Relaxation rate of a birth–death process with saturable gain

A count n = 0, 1, 2, … rises by one at rate b(n) = 4n + (n + 1)/(n + 7) (division + saturable gain) and falls by one at rate d(n) = 3n + 0.25n(n − 1) + 0.1n(n − 1)(n − 2) (decay + pairwise competition + three-body loss). Bound the generator's gap Δ, with no cut-off on n.

Bounds are rounded outwards (lower ones down, upper ones up), and the constant B in Hardy's inequality is rounded up. Percentages come from the printed bounds.

For any observable f, the differences f(n+1) − f(n) decay under a tridiagonal matrix whose row n is −d(n), a(n) = b(n) + d(n+1), −b(n+1). Constants drop out, so its lowest level is Δ. A positive trial vector with successive ratios v(n) gives Chen's Barta-type bound Δ ≥ inf κ(n), κ = a(n) − d(n)/v(n−1) − b(n+1)v(n).
With v = 1, κ = (3n⁴ + 47n³ + 188n² − 38n − 620)/[10(n + 7)(n + 8)], and runs −31/28, −7/12, 8/15, 2.25, 4.55, 97/13, …. Its least value is at n = 0, and gives no bound.

From π(n+1)/π(n) = b(n)/d(n+1), the equilibrium π runs 0.8777, 0.0418, 0.0273, 0.0205, 0.0146, 0.0093, 0.0051, 0.0024, …, with median 0. Hardy's inequality gives Δ ≥ 1/(4B), where B is the largest product of a tail's probability and the resistance Σ1/(πb) between it and the median. From the unrounded π, the largest is 0.0805 × 13.6 for n ≥ 2. So Δ ≥ 1/(4 × 1.1) ≥ 0.227.

To force κ ≥ x, take p(n) = b(n+1)v(n) from the pivots p(n) = a(n) − x − b(n)d(n)/p(n−1):
n | b | d | a | p at x = 0.73, rounded down | at 0.74, up
0 | 1/7 | 0 | 22/7 | 2.412 | 2.403
1 | 4.25 | 3 | 10.75 | 4.733 | 4.705
2 | 25/3 | 6.5 | 583/30 | 7.258 | 7.181
3 | 12.4 | 11.1 | 29.8 | 10.1 | 9.893
4 | 181/11 | 17.4 | 467/11 | 13.37 | 12.78
5 | 20.5 | 26 | 58 | 17.4 | 15.56
6 | 319/13 | 37.5 | 2003/26 | 23.42 | 17.17
7 | 200/7 | 52.5 | 3506/35 | 35.39 | 12.07
8 | 32.6 | 71.6 | 128 | – | −66.12
As p(7) ≥ b(8), continue with v = 1. Then κ(8 + j) − 0.73 ≥ (30j⁴ + 1430j³ + 24607j² + 179117j + 457080)/[100(j + 15)(j + 16)] ≥ 0, so Δ ≥ 0.73. The pivot −66.12 shows that a finite block has a level at or below 0.74, so Δ ≤ 0.74.

The same two tests, with x optimized:
pivots kept | tail v | Δ ≥ | Δ ≤ | width over the best upper bound | seconds
2 | 1 | none | 1.73 | – | 0.2
4 | 1 | 0.209 | 0.959 | 102% | 0.2
6 | 1 | 0.679 | 0.779 | 14% | 0.2
7 | 1 | 0.721 | 0.753 | 4.3% | 0.2
9 | 1 | 0.73568 | 0.7381 | 0.33% | 0.2
11 | 1 | 0.736520 | 0.736633 | 0.015% | 0.2
13 | 1 | 0.736552 | 0.736556 | <0.001% | 0.2

So 0.736552 ≤ Δ ≤ 0.736556, a width of under 0.001% of the upper bound. Hardy reaches 31% of that bound. The test function n has ⟨b⟩/Var n ≈ 1.455/1.096, about 1.80 times that bound (uncertified).